How strongly can an electron–hole liquid bind?

Electrons of charge −1 and principal masses 1, 1 and 20 neutralize holes of charge 1 and principal masses 1, 1 and 10, in three dimensions, with Coulomb forces, in Hartree units. Both are fermions, whose numbers of flavours (spins and valleys, electrons first) are (1, 8), (2, 8), (4, 4), (8, 8) or (12, 2). We bound e, the least energy per hole over all numbers of particles.

The ratios of lower to upper bounds come from the printed numbers, and are rounded up.

Freeze one species, and let the other, with ν flavours and density ρ, move among them. By the Lieb–Thirring inequality its kinetic energy is at least K∫ρ^(5/3), with K = 0.3(6π²/(1.456ν))^(2/3)/m, where the geometric mean mass m is 2.715 for electrons and 2.155 for holes. Each step is rounded to the safe side.

Baxter's inequality bounds the whole Coulomb energy by −pΣ1/Dᵢ, Dᵢ being a moving particle's distance to the nearest frozen one, and p = 3. Add and subtract μ for each moving particle. Minimizing over ρ, the well (p/r − μ)₊ around each frozen particle costs at most w/√μ, with w = (π²/2)(0.6/K)^(3/2)p³. So e ≥ −μ − w/√μ.

Flavours | (1, 8) | (2, 8) | (4, 4) | (8, 8) | (12, 2)
electrons move: K | 1.306 | 0.8232 | 0.5186 | 0.3267 | 0.2493
w | 41.50 | 82.91 | 165.9 | 331.7 | 497.5
best μ | 7.55 | 12.0 | 19.0 | 30.2 | 39.6
e ≥ | −22.7 | −36.0 | −57.1 | −90.6 | −119
holes move: K | 0.4115 | 0.4115 | 0.6533 | 0.4115 | 1.037
w | 234.6 | 234.6 | 117.3 | 234.6 | 58.64
best μ | 24.0 | 24.0 | 15.1 | 24.0 | 9.51
e ≥ | −71.9 | −71.9 | −45.3 | −71.9 | −28.6

Thomas–Fermi theory keeps the screening. By Teller's theorem its molecules lie above their separate atoms. For an atom of charge z, any screened potential zχ(br)/r with χ(0) = 1 gives E ≥ −1.6π(0.6/K)^(3/2)z^(5/2)I/√b − z²bJ/2, with I = ∫χ^(5/2)dy/√y and J = ∫χ′²dy. The best b turns that into −cz^(7/3)/K.

χ(y) | I, a Beta function | J | c ≤
(1 − y)⁷, cut at 1 | B(1/2, 37/2) = 0.4149 | 49/13 | 2.287
(1 − y)⁸, cut at 1 | B(1/2, 21) = 0.3891 | 64/15 | 2.283
(1 + y)^(−1) | B(1/2, 2) = 1.3333 | 1/3 | 2.219
(1 + y)^(−3/2) | B(1/2, 13/4) = 1.022 | 9/16 | 2.212

By the Lieb–Oxford inequality, exchange and correlation gain at most 1.64∫ρ^(4/3). A share x of the kinetic energy caps that at 1.64²/(4xK) for each moving particle. So e ≥ −a/(1 − x) − s/x, which at best is −(√a + √s)², with the atoms' a = 2.212/K and s = 0.6724/K. Finally, split H = (T₁ + θV) + (T₂ + (1 − θ)V) to use both kinetic energies. Bounds −A and −B go with the coupling's square, so e ≥ −θ²A − (1 − θ)²B, or −AB/(A + B) at best.

Flavours | (1, 8) | (2, 8) | (4, 4) | (8, 8) | (12, 2)
electrons move: a | 1.694 | 2.688 | 4.266 | 6.771 | 8.873
s | 0.5149 | 0.8169 | 1.297 | 2.059 | 2.698
e ≥ | −4.08 | −6.47 | −10.3 | −16.3 | −21.4
holes move: a | 5.376 | 5.376 | 3.386 | 5.376 | 2.134
s | 1.635 | 1.635 | 1.030 | 1.635 | 0.6485
e ≥ | −13.0 | −13.0 | −8.16 | −13.0 | −5.14
electrons' θ, by Teller | 0.76 | 0.67 | 0.44 | 0.44 | 0.19
e ≥, both, by Baxter | −17.3 | −24.0 | −25.3 | −40.1 | −23.1
e ≥, both, by Teller | −3.11 | −4.32 | −4.56 | −7.24 | −4.15

From above, distant excitons with a spherical 1s orbital and the direction-averaged reduced mass 60/83 give e ≤ −0.3614. Fermi seas at hole density n give tn^(2/3) − un^(1/3), or −u²/(4t) at best.

Flavours | (1, 8) | (2, 8) | (4, 4) | (8, 8) | (12, 2)
t, kinetic | 2.208 | 1.587 | 1.506 | 0.9487 | 1.654
u, exchange | 1.196 | 1.036 | 1.016 | 0.8071 | 1.002
e ≤, seas | −0.161 | −0.169 | −0.171 | −0.171 | −0.151
best lower/best upper | 8.61 | 12.0 | 12.7 | 20.1 | 11.5

So the matter is stable, and its binding is known to within a factor that runs from 8.61 to 20.1.